Beyond T2 with three-electron density matrices: ScCH₂⁺, (4e, 7o)

The model geometry is planar Cs, with these bond lengths in Å: Sc–C 1.84; C–H1 1.14; C–H2 1.11. Angles: H1–C–H2 112°, H1–C–Sc 87°. H is the Coulomb Hamiltonian of 4 electrons in the 7 natural orbitals of a ¹A′ CASSCF/cc-pVDZ solution, with 12 inner orbitals (10 a′, 2 a″) kept full. This finite model is defined by its integrals in double precision, and its lower bounds say nothing about the continuum.

Orbitals (Cs labels; main atomic weights; outer means beyond the valence shells):
1 (a′): σ(Sc–C); C 2p 48%, Sc 3d 27%
2 (a″): π(Sc–C); C 2p 53%, Sc 3d 45%
3 (a″): π*(Sc–C); Sc 3d 53%, C 2p 45%
4 (a′): σ*(Sc–C); Sc 3d 56%, C 2p 18%
5 (a′): partly outer
6 (a″): outer
7 (a′): partly outer

The determinant Φ with occupations |2200000⟩ lies at −798.4679 hartree. E is H's lowest singlet eigenvalue, in millihartree (mEh) from there, and −E will be called the correlation energy. How much of the gap that the two-electron conditions leave do the four three-electron conditions close, and which of them matter?

Energy bounds are rounded outwards (lower ones down, upper ones up). The gaps and percentages that follow come from the printed numbers, and are rounded up where marked ≤.

⟨H⟩ is linear in the one- and two-electron density matrices (the moments), so its minimum under conditions that every state obeys is a lower bound, here certified in interval arithmetic. The minimizing moments are called the optimum. With annihilators a, occupations n = a†a and their total N, ⟨B†B⟩ ≥ 0 for any linear combination B of monomials aa (D), a†a† (Q) or a†a (G). For aaa (T1) or a†aa (T2), the three-electron terms cancel in ⟨B†B + BB†⟩ ≥ 0. The moments are spin-invariant, and obey the sum rules ⟨X(N − 4)⟩ = ⟨XS_z⟩ = 0 for X = 1 or a†a.

Full CI (104 ¹A′ functions) gives a state Ψ with the leading weights |2200000⟩ 0.904, |2020000⟩ 0.044, |1111000⟩ 0.027, |0202000⟩ 0.0083, |1100110⟩ 0.0022, |0200200⟩ 0.0018. Ψ proves E ≤ −99.2952 and is numerically exact, so a lower bound's gap to that is its own slack. With two-electron moments alone:
conditions | E ≥ | gap | gap over −E | seconds
DQG | −105.09 | 5.7948 | 5.8% | 0.2
DQG+T1 | −104.30 | 5.0048 | 5.0% | 0.5
DQG+T1+T2 | −99.663 | 0.3678 | 0.37% | 3.4

T1 and T2 each ask only that a sum of two squares be positive. With three-electron moments as further unknowns, each square can be held positive alone: ⟨B†B⟩ ≥ 0 for B of type aaa (D3) and a†a†a† (Q3), which add up to T1, and a†aa (E3) and a†a†a (F3), which add up to T2. The sum rules, now also with X = a†a†aa, tie the 4 electron triples to the 6 pairs. The unknowns grow from 353 to 3,871, and the new conditions are matrices of these sizes, by spatial symmetry.
operators | a′ | a″
D3, Q3, spin 1/2 | 56 | 56
D3, Q3, spin 3/2 | 16 | 19
E3, F3, spin 1/2 | 172 | 171
E3, F3, spin 3/2 | 72 | 75

Each line below adds some of them to DQG+T1+T2. An eigenvalue is the least value of a condition's mean square over B with coefficients of norm 1, and the last column has those below −10⁻⁵ of the conditions left out, at the optimum found. That optimum is uncertified. Its three-electron moments do not enter ⟨H⟩ and need not be unique, so one violated inequality can sometimes be mended at no cost, even where the whole condition cannot.
added | E ≥ | gap over −E | share of the DQG+T1+T2 gap closed | seconds | eigenvalues
D3 and Q3 | −99.613 | 0.32% | 14% | 97 | E3 −0.0026, F3 −0.0026
E3 | −99.2953 | ≤ 0.00011% | 99.97% | 49 | –
F3 | −99.587 | 0.29% | 21% | 56 | D3 −0.0012, E3 −0.0018
E3 and F3 | −99.2953 | ≤ 0.00011% | 99.97% | 56 | –
all four | −99.2953 | ≤ 0.00011% | 99.97% | 83 | –

With D3 and Q3, the optimum violates E3, for example on orbitals 1 [σ(Sc–C)], 2 [π(Sc–C)] and 7 [partly outer]. Take B₁ = a†₇↓a₂↑a₁↑, B₂ = a†₁↓a₇↑a₂↑ and B₃ = a†₂↓a₇↑a₁↑.
rounded mean of | Ψ | optimum
B₁†B₁ = n₁↑n₂↑(1−n₇↓) = n₁↑n₂↑ − n₁↑n₂↑n₇↓ | 0.90917 | 0.90852
B₂†B₂ = (1−n₁↓)n₂↑n₇↑ | 0.00151 | 0.00148
B₃†B₃ = n₁↑(1−n₂↓)n₇↑ | 0.00045 | 0.00042
B₁†B₂ = n₂↑a†₁↑a†₁↓a₇↓a₇↑ | −0.03383 | −0.03383
B₁†B₃ = −n₁↑a†₂↑a†₂↓a₇↓a₇↑ | 0.01415 | 0.01432
B₂†B₃ = −n₇↑a†₂↑a†₂↓a₁↓a₁↑ | −0.00031 | −0.00003
For B = B₁ + 15B₂ − 15B₃, the last column gives ⟨B†B⟩ = 0.90852 + 225×0.00148 + 225×0.00042 − 30×0.03383 − 30×0.01432 + 450×0.00003 = −0.09498, against 0.05027 in Ψ. T2 lets this pass, because the optimum's ⟨BB†⟩ is about 18, which makes up for it. Imposing this 3×3 block alone gives E ≥ −99.601, closing 3.8% of the gap of that rung.

With F3, the optimum violates E3, for example on orbitals 5 [partly outer], 6 [outer] and 7 [partly outer]. Take B₁ = a†₆↑a₇↑a₅↑ and B₂ = a†₅↓a₇↑a₆↓.
rounded mean of | Ψ | optimum
B₁†B₁ = n₅↑(1−n₆↑)n₇↑ = n₅↑n₇↑ − n₅↑n₆↑n₇↑ | 0.0000 | −0.0001
B₂†B₂ = (1−n₅↓)n₆↓n₇↑ | 0.0001 | −0.0001
B₁†B₂ = n₇↑a†₅↑a†₅↓a₆↓a₆↑ | 0.0000 | −0.0004
The last column's −0.0001 for B₁ is already impossible, and the cross term makes it worse. For B = B₁ + B₂, ⟨B†B⟩ = −0.0001 − 0.0001 − 2×0.0004 = −0.0010, against 0.0001 in Ψ. T2 lets this pass, because the optimum's ⟨BB†⟩ is about 0.0096, which makes up for it. Imposing this 2×2 block alone gives E ≥ −99.585, closing 0.7% of the gap of that rung.

The optima can be compared with Ψ. In this selection, n with no arrow counts both spins, and S is an orbital's spin.
rounded mean of | Ψ | all four | DQG+T1+T2 | DQG
n₁ | 1.936 | 1.936 | 1.934 | 1.928
n₂ | 1.868 | 1.868 | 1.868 | 1.850
n₃ | 0.125 | 0.125 | 0.125 | 0.137
n₄ | 0.052 | 0.052 | 0.053 | 0.061
n₅ | 0.009 | 0.009 | 0.009 | 0.010
n₆ | 0.006 | 0.006 | 0.006 | 0.007
n₇ | 0.005 | 0.005 | 0.005 | 0.006
a†₃↑a†₃↓a₂↓a₂↑ | −0.203 | −0.203 | −0.202 | −0.215
a†₄↑a†₄↓a₁↓a₁↑ | −0.092 | −0.092 | −0.094 | −0.107
a†₅↑a†₅↓a₁↓a₁↑ | −0.043 | −0.043 | −0.044 | −0.050
S₁·S₄ | −0.020 | −0.020 | −0.019 | −0.020
S₂·S₃ | −0.019 | −0.019 | −0.018 | −0.017

So −99.2953 ≤ E ≤ −99.2952. The three-electron conditions close the gap to 0.0001 mEh, for 24 times the run time.